Positive kernels for the spin-½ chain with Ising couplings 2/(r² + 1), short-range XX bonds and short-range Ising bonds

Each site n ∈ ℤ has a spin Sₙ of length ½ (ħ = 1), and

H = Σₙ Σᵣ J(r) SᶻₙSᶻₙ₊ᵣ + Σₙ [0.5 (SˣₙSˣₙ₊₁ + SʸₙSʸₙ₊₁) − 1.5 SᶻₙSᶻₙ₊₁],

with J(r) = 2/(r² + 1) for every r ≥ 1. Bound the ground-state energy per site, e, with no cut-off on the range.

Bounds are rounded outwards (lower ones down, upper ones up), and each term of a lower bound, such as the self-energy, is rounded down. Gaps and percentages come from the printed numbers.

For a block of ℓ adjacent spins with total spin T, let Q(ℓ) = (Tᶻ)² ≥ 0. Summed over positions, it holds each pair at distance r < ℓ with weight 2(ℓ − r), and each (Sᶻₙ)² with weight ℓ. Since J = 1, 2/5, 1/5, 2/17, 1/13, 2/37, … is convex, the numbers a(ℓ) = [J(ℓ − 1) − 2J(ℓ) + J(ℓ + 1)]/2 are positive: a(4) = 23/1105, a(5) = 73/8177, a(6) ≈ 0.00441, a(7) ≈ 0.00241, …. Per site, the sum of a(ℓ)Q(ℓ) over ℓ ≥ 4 is ½G(0) (Sᶻₙ)² + Σᵣ G(r) SᶻₙSᶻₙ₊ᵣ, where G equals J for r ≥ 3 and continues inwards along a straight line, G(2) = 24/85, G(1) = 31/85 and G(0) = 38/85. G is called a positive kernel because this operator is nonnegative. Odd blocks have half-integer spin and Q ≥ 1/4, so it is even at least (1/4)[a(5) + a(7) + …] ≥ 0.0033.

Taking that operator out of H leaves J − G = 54/85 at r = 1 and 2/17 at r = 2, the short-range terms, and the self-energy −(19/85) (Sᶻₙ)² = −19/340. Apart from that constant, this is the sum of the translates of

K = −(147/340) (Sᶻ₁Sᶻ₂ + Sᶻ₂Sᶻ₃) + (2/17) Sᶻ₁Sᶻ₃ + (1/4) (Sˣ₁Sˣ₂ + Sʸ₁Sʸ₂ + Sˣ₂Sˣ₃ + Sʸ₂Sʸ₃),

and so at least K's lowest level per site. The sectors of K begin at −0.116 for total Sᶻ = ±½ (3 states) and −127/680 ≈ −0.1868 for ±3/2 (1). So e ≥ −0.1868 − 0.0559 + 0.0033 = −0.2394.

A matrix-product state of bond dimension 24, with blocks of over 49 spins bounded piecewise by Cauchy–Schwarz, gives e ≤ −0.1540. It has ⟨Q(4)⟩ = 0.63, ⟨Q(5)⟩ = 0.54, ⟨Q(6)⟩ = 0.49, ⟨Q(7)⟩ = 0.50 and ⟨Q(12)⟩ = 0.59. Its Σ a(ℓ)[⟨Q(ℓ)⟩ − min Q(ℓ)] over 4 ≤ ℓ ≤ 49 is 0.0206, which is 24% of the gap from −0.1540 down to −0.2394.

Using only blocks with ℓ ≥ 6 gives G(0), …, G(4) ≈ 0.1913, 0.1684, 0.1455, 0.1227, 0.09979, so J − G ≈ 0.8316, 0.2545, 0.0773, 0.0179. Sharing each remaining term unevenly among its copies on five spins gives

K = −0.016 Sᶻ₁Sᶻ₂ − 0.3182 Sᶻ₂Sᶻ₃ − 0.3182 Sᶻ₃Sᶻ₄ − 0.016 Sᶻ₄Sᶻ₅ + 0.043 Sᶻ₁Sᶻ₃ + 0.1685 Sᶻ₂Sᶻ₄ + 0.043 Sᶻ₃Sᶻ₅ + 0.03865 Sᶻ₁Sᶻ₄ + 0.03865 Sᶻ₂Sᶻ₅ + 0.0179 Sᶻ₁Sᶻ₅ + 0.001 (Sˣ₁Sˣ₂ + Sʸ₁Sʸ₂) + 0.249 (Sˣ₂Sˣ₃ + Sʸ₂Sʸ₃) + 0.249 (Sˣ₃Sˣ₄ + Sʸ₃Sʸ₄) + 0.001 (Sˣ₄Sˣ₅ + Sʸ₄Sʸ₅).

The sectors of K begin at −0.1456 for total Sᶻ = ±½, −0.121 for ±3/2 and −3187/40000 ≈ −0.080 for ±5/2. So e ≥ −0.1456 − 0.0240 (self-energy) + 0.0010 (odd blocks) − 0.0001 (rounding of the couplings) = −0.1687.

Below, couplings that fit in a cluster are bounded by minimizing over density matrices with equal left and right marginals. The longer ones are each set to their least value, −0.25 J(r), or absorbed in a kernel that equals J at those distances. It is the straight line, or an optimized one that may hold any squares of weighted sums of 25 adjacent spins and reweight the odd blocks. A gap is the distance to −0.1540 as a fraction of |e| ≈ 0.1540.

spins | ΣJ beyond the cluster | bond by bond | gap | straight line | gap | optimized | gap | its time
3 | 0.75 | −0.366 | 138% | −0.2394 | 55% | −0.175 | 14% | 0.08 s
4 | 0.55 | −0.325 | 111% | −0.170 | 10% | −0.168 | 9.1% | 0.09 s
5 | 0.44 | −0.287 | 86% | −0.1683 | 9.3% | −0.167 | 8.4% | 0.1 s
6 | 0.36 | −0.266 | 73% | −0.1683 | 9.3% | −0.167 | 8.4% | 0.2 s
7 | 0.30 | −0.241 | 56% | −0.1617 | 5.0% | −0.1606 | 4.3% | 0.4 s
8 | 0.26 | −0.230 | 49% | −0.1592 | 3.4% | −0.1582 | 2.7% | 3 s

Altogether −0.1582 ≤ e ≤ −0.1540. The lower bound comes from the table's optimized entry for eight spins, by a separate certificate that is not printed. On eight spins the optimized kernel leaves a gap of 0.0042, 18 times smaller than the 0.0760 from bounding far bonds one by one. The kernels there, and the uncertified means of SᶻₙSᶻₙ₊ᵣ, are:

r | J | straight-line G | optimized G | mean with the optimized G | in the trial state
0 | – | 0.082 | 0.087 | – | –
1 | 1.0 | 0.075 | 0.084 | 0.009 | 0.007
2 | 0.40 | 0.069 | 0.079 | −0.052 | −0.066
3 | 0.20 | 0.063 | 0.073 | −0.067 | −0.076
4 | 0.12 | 0.056 | 0.064 | −0.055 | −0.032
5 | 0.077 | 0.050 | 0.056 | −0.039 | 0.015
6 | 0.054 | 0.044 | 0.047 | −0.018 | 0.033
7 | 0.040 | 0.037 | 0.038 | 0.022 | 0.020